TE gap above band 1 of a square photonic crystal of round holes, with plane group p4mm

Light in the plane of an infinite crystal obeys −∇·(∇H/ε) = (2πν)² H, for the field perpendicular to the plane, where ν is 1 over the vacuum wavelength. The cell is spanned by perpendicular vectors of length 1. With centres in fractional coordinates, ε = 1 in a disc of radius 0.4 centred at (0, 0); ε = 1 in a disc of radius 0.2 centred at (1/2, 1/2); and ε = 16 elsewhere. Bound max ν₁(k) and min ν₂(k) over the Brillouin zone.

Bounds, including that on |k|, are rounded outwards (lower ones down, upper ones up). So are the percentages that bound gap/midgap, which come from the printed bounds on ν.

Wave vectors are listed in the reciprocal basis, so exp(2πi G·r) is periodic for integers G = (h, j), and |G|² = h² + j². The discs fill f = π×0.4² ≈ 0.50265 and π×0.2² ≈ 0.12566 of the cell. So 1/ε has mean 0.6515 and Fourier coefficients (15/16) × Σ f F S, where F = 2J₁(x)/x at x = 2π|G| × radius, and S is the mean of exp(−2πi G·r) over the centres. These are the first few, with each entry calculated from unrounded values:

G | G² | x | F | S | coefficient
(1, 0) | 1 | 2.51, 1.26 | 0.393, 0.815 | 1, −1 | 0.0891
(1, 1) | 2 | 3.55, 1.78 | 0.064, 0.654 | 1, 1 | 0.1074
(2, 0) | 4 | 5.03, 2.51 | −0.131, 0.393 | 1, 1 | −0.0157
(2, 1) | 5 | 5.62, 2.81 | −0.118, 0.289 | 1, −1 | −0.0898
(2, 2) | 8 | 7.11, 3.55 | 0.008, 0.064 | 1, 1 | 0.0113
(3, 0) | 9 | 7.54, 3.77 | 0.038, 0.013 | 1, −1 | 0.0166
(3, 1) | 10 | 7.95, 3.97 | 0.057, −0.028 | 1, 1 | 0.0236

Write [g] for a function's matrix in the kept plane waves. Ritz's method, with [1/ε], gives upper bounds. By Cauchy–Schwarz, multiplication by a positive g is at least the operator that is [1/g]⁻¹ on those waves and 0 on the rest. Apply that to g = 1/ε − 1/c, with a constant c > 16. The omitted waves then decouple and see ε = c. So replacing [1/ε] by 1/c + [1/g]⁻¹ gives lower bounds, so long as each omitted wave has |k + G|² ≥ cν².

For example, at k = (1/2, 0) keep the two waves with |k + G|² = 0.25, the next having 1.25. The better standing wave puts 0.6283 − 0.0951 of its squared gradient in the discs, so its Ritz value is ν² ≈ 0.25×(0.5332/1 + 0.4668/16), and ν₁ ≤ 0.375. For ν = 0.162, c ≈ 47.63, and the replacement's smaller eigenvalue is 1/c + 1/(0.5332×1.0214 + 0.4668×24.094) ≈ 0.1058, at least ν²/|k|² ≈ 0.1050. So ν₁ ≥ 0.162 there.

Symmetry and time reversal leave 1/8 of the zone, a triangle with corners Γ = (0, 0), X = (1/2, 0) and M = (1/2, 1/2). There |k| ≤ 0.708, so c = (least omitted |G| − 0.708)²/0.38², rounded down, serves up to ν = 0.38. The usual inverse rule, [ε]⁻¹, is the limit c → ∞, which has no such guarantee. Where a coarse search puts the edges:

waves | next G² | c | ν₁ at M | ν₂ at X | ν₂ by the inverse rule | time
21 | 8 | 31.1 | [0.224, 0.419] | [0.247, 0.410] | 0.270 | 3 ms
61 | 20 | 98.1 | [0.239, 0.322] | [0.266, 0.368] | 0.270 | 6 ms
193 | 64 | 368 | [0.241, 0.268] | [0.270, 0.305] | 0.271 | 33 ms
593 | 193 | 1203 | [0.242, 0.256] | [0.271, 0.289] | 0.271 | 0.4 s

With 593 waves, the symmetry points and corners have:

k | vacuum ν² | ν₁ | ν₂
Γ | 0, 1 (×4) | [0.000, 0.001] | [0.357, 0.380]
X | 1/4 (×2) | [0.193, 0.206] | [0.271, 0.289]
M | 1/2 (×4) | [0.242, 0.256] | [0.284, 0.304]

The quadratic form is convex in k. So on a triangle, the top Ritz value in the centre's lowest state is greatest at a corner, and bounds ν₁ from above. Five triangles give ν₁ ≤ 0.290:

corners | its ν there
Γ, (1/4, 0), (1/4, 1/4) | 0.123, 0.145, 0.211
(1/4, 0), X, (1/4, 1/4) | 0.150, 0.265, 0.214
(1/4, 1/4), X, (1/2, 1/4) | 0.231, 0.258, 0.258
(1/4, 1/4), (1/2, 1/4), (3/8, 3/8) | 0.205, 0.264, 0.244
(3/8, 3/8), (1/2, 1/4), M | 0.250, 0.261, 0.290

For ν₂, take the lower-bound form, replace it by its tangent in k at the centre, and add a large penalty, of rank one, on its own lowest state there. The least eigenvalue is then at most ν₂², and concave in k, so it's least at a corner. Five triangles give ν₂ ≥ 0.222:

corners | its ν there
Γ, (1/4, 0), (1/4, 1/4) | 0.321, 0.311, 0.272
(1/4, 0), (3/8, 1/8), (1/4, 1/4) | 0.308, 0.285, 0.293
(1/4, 0), X, (3/8, 1/8) | 0.306, 0.238, 0.286
(1/4, 1/4), X, (1/2, 1/4) | 0.272, 0.222, 0.256
(1/4, 1/4), (1/2, 1/4), M | 0.269, 0.258, 0.242

Now bisect the worst cell repeatedly, each half keeping its parent's bound if that is better.

triangles | max ν₁ ≤ | min ν₂ ≥ | gap/midgap ≥ | time
1 + 1 | 0.415 | no bound | not proved | 0.2 s
5 + 5 | 0.290 | 0.222 | not proved | 1.3 s
20 + 20 | 0.256 | 0.266 | 3.8% | 5.6 s
20 + 80 | 0.256 | 0.271 | 5.6% | 23 s

So 0.256 < ν < 0.271 has no TE mode. Conversely ν₁ ≥ 0.242 at M and ν₂ ≤ 0.289 at X, which encloses both edges and limits the ratio to 17.8%. Before rounding, the cutoff's uncertainty in those two levels makes up nearly all of the enclosures' combined width. Those two Ritz states hold 89% and 69% of their electric energy where ε = 16.

TM modes fill this gap: band 2 runs from below 0.202 at X to above 0.299 at Γ.

With 293 waves and other sizes:

radius | max ν₁ | min ν₂
0.37, 0.17 | [0.218, 0.230] | [0.237, 0.253]
0.39, 0.19 | [0.232, 0.248] | [0.257, 0.278]
0.41, 0.21 | [0.253, 0.280] | [0.286, 0.320]
0.43, 0.23 | [0.287, 0.356] | [0.328, 0.399]